Delsarte–Yudin and Cohn–Woo three-point bounds for 29 axes on ℝP³ with the Yukawa repulsion exp(−4r)/r

N = 29 undirected axes in ℝ⁴ act as classical particles. Two at an angle θ have the distance r = sin θ. (As unit quaternions they are orientations of a rigid body, and θ is half the rotation angle.) The energy E sums exp(−4r)/r over all 406 pairs, and E₀ is its minimum.

Bounds are rounded outwards (lower ones down, upper ones up). The percentages that pairs and triples leave or close come from the printed bounds.

Write exp(−4r)/r as f(t), with t = cos²θ. The zonal polynomials of ℝP³ are P₁ = (4t − 1)/3, P₂ = (16t² − 12t + 1)/5, P₃ = (64t³ − 80t² + 24t − 1)/7, P₄ = (256t⁴ − 448t³ + 240t² − 40t + 1)/9, … By the addition theorem, each structure factor S_k = 1 + (2/29) Σ_pairs P_k(t) is a sum of squares. For h = Σ c_k P_k,
E = 420.5 c₀ − 14.5 h(1) + Σ_pairs (f − h) + 14.5 Σ_(k≥1) c_k S_k,
so E₀ ≥ 420.5 c₀ − 14.5 h(1) if h ≤ f and c₁, c₂, … ≥ 0.

Where should h touch f? The uniform moments are ⟨t^j⟩ = 1/4, 1/8, 5/64, 7/128, … If S₁ to S_m vanished, a particle's 28 partners would have Σ t^j = 29⟨t^j⟩ − 1 = 25/4, 21/8, 81/64, 75/128, … up to j = m. Rule m, the Gauss or Radau quadrature for these sums, puts w partners at each root t of a polynomial. As f's derivatives are nonnegative, its Hermite interpolant there is an h ≤ f. Each has c_k ≥ 0, and proves E₀ ≥ 14.5 Σ w f. The last column is the rule's own 1 + Σ w P_(m+1)(t), which no real configuration can make negative. All entries are calculated from the unrounded t and w.
m | polynomial | t (w) | f(t) | lower bound | S_(m+1)
1 | 112t − 25 | 0.223 (28) | 0.03340 | 13.56 | −3.9
2 | t(50t − 21) | 0 (13.12), 0.420 (14.88) | 0.01832, 0.06242 | 16.95 | −1.5
3 | 304t² − 168t + 9 | 0.060 (17.44), 0.493 (10.56) | 0.02135, 0.08124 | 17.838 | 1.0
At m = 4, the rule has a root outside (0, 1). Rule 3 has S₅ = 3.4, S₆ = −1.3, S₇ = 1.4, S₈ = 1.2, S₉ = 1.5. Imposing S_k ≥ 0 up to k = 16 gives 17.891.

For an explicit h of degree 3, round the nodes to 0.05, 0.05, 0.5, 0.5 (doubled where h is tangent). Calculated unrounded and shown to 5 decimals, f's divided differences are
order 0: 0.02079, 0.02079, 0.08359, 0.08359
order 1: 0.05361, 0.13954, 0.32001
order 2: 0.19095, 0.40104
order 3: 0.46687
h = 0.02079 + 0.05361(t − 0.05) + 0.19095(t − 0.05)² + 0.46687(t − 0.05)²(t − 0.5)
= 0.01801 + 0.05903t − 0.08917t² + 0.46687t³
= 0.05809 + 0.19107 P₁ + 0.15451 P₂ + 0.05106 P₃.
Here f − h = (t − 0.05)²(t − 0.5)² f⁽⁴⁾(ξ)/24 ≥ 0, h(1) = 0.4547 and E₀ ≥ 17.83.

Could real particles follow rule 3? Call its shells A, B. The polynomials ℓ_a = Σ ℓ_ak P_k that are 1 on shell a and 0 on the others are 0.5609 − 1.7345 P₁, 0.4391 + 1.7345 P₁. Sums of their products would be uniform averages, so a pair in shell c, at t, would carry 29 Σ ℓ_ak ℓ_bk P_k(t)/n_k − ℓ_a(1)δ_bc − ℓ_b(1)δ_ac triangles with the other sides a and b, where n_k = 1, 9 counts harmonics. The table uses the unrounded t and ℓ.
ab on c | Gram determinant (best signs) | count
AA on A | 0.849 | 9.015
AB on A | 0.472 | 7.423
BB on A | 0.196 | 3.138
AA on B | 0.472 | 12.257
AB on B | 0.196 | 5.182
BB on B | 0.214 | 4.38
The counts aren't all integers.

For three distinct particles x, y, z let u = x·y, v = x·z, p = y·z − uv and q = (1 − u²)(1 − v²). The zonal polynomials of the azimuths about x become Q₀ = 1, Q₁ = p, Q₂ = (3p² − q)/2, Q₃ = (5p³ − 3pq)/2, Q₄ = (35p⁴ − 30p²q + 3q²)/8, Q₅ = (63p⁵ − 70p³q + 15pq²)/8, … Averaged over triples, for i, j of the parity of k, M_k[i, j] = 27⟨u^i v^j Q_k⟩ + ⟨u^(i+j) (1 − u²)^k⟩ is positive semidefinite, by the same addition theorem, and the Gram determinant requires q ≥ p². A semidefinite program adds this up to total degree D, and interval arithmetic verifies its bound.
D | moments | nearest shells t (w) with w > 0.06, uncertified | lower bound | seconds
12 | 33 | 0.0005 (5.1), 0.1 (12.9), 0.5 (10) | no gain | 0.7
16 | 63 | 0 (4.4), 0.08 (10.8), 0.16 (3), 0.5 (9.5), 0.55 (0.4) | 17.904 | 0.9
20 | 107 | 5×10⁻⁵ (3), 0.05 (8.8), 0.15 (6.3), 0.37 (0.9), 0.51 (9) | 17.949 | 8.3
24 | 168 | …, 0.04 (7.4), 0.12 (6.1), 0.22 (2.2), 0.49 (4.2), 0.52 (5.2) | 17.9575 | 35

The best of 1000 numerical descents has, numerically, 6 kinds of site (6 + 6 + 6 + 6 + 3 + 2), with t from 0.0002 to 0.598. Its verified energy gives 17.9575 ≤ E₀ ≤ 18.0538. Pairs alone leave 0.90% of the upper bound. Triples close 0% of that at D = 12, 8.0% at D = 16, 35.6% at D = 20 and 40.8% at D = 24, leaving 0.53%.

At D = 20 the gain over pairs (uncertified) falls to 88% without M₀, 43% without M₁, 40% without M₂, 14% without M₃, 55% without M₄ and 61% without M₅. It stays above 95% without q ≥ p². These tests don't cover the other constraints. At D = 24, S₁ to S₇ are 0, 0.0028, 0.011, 1.3, 2.3, 0.28, 0.28 in the relaxed optimum (where 0 means under 10⁻⁴) and 0.00042, 0.0064, 0.0093, 1.5, 1.9, 0.43, 0.69 in the trial. On the trial, the certificate's slack comes from M₆ (26%), M₅ (16%), M₃ (15%), M₄ (14%), penalized triangles (13%), M₂ (8%) and smaller terms (8%). No pair's slack can exceed the gap, so interval bounds on it show that a ground state has every r ≥ 0.26.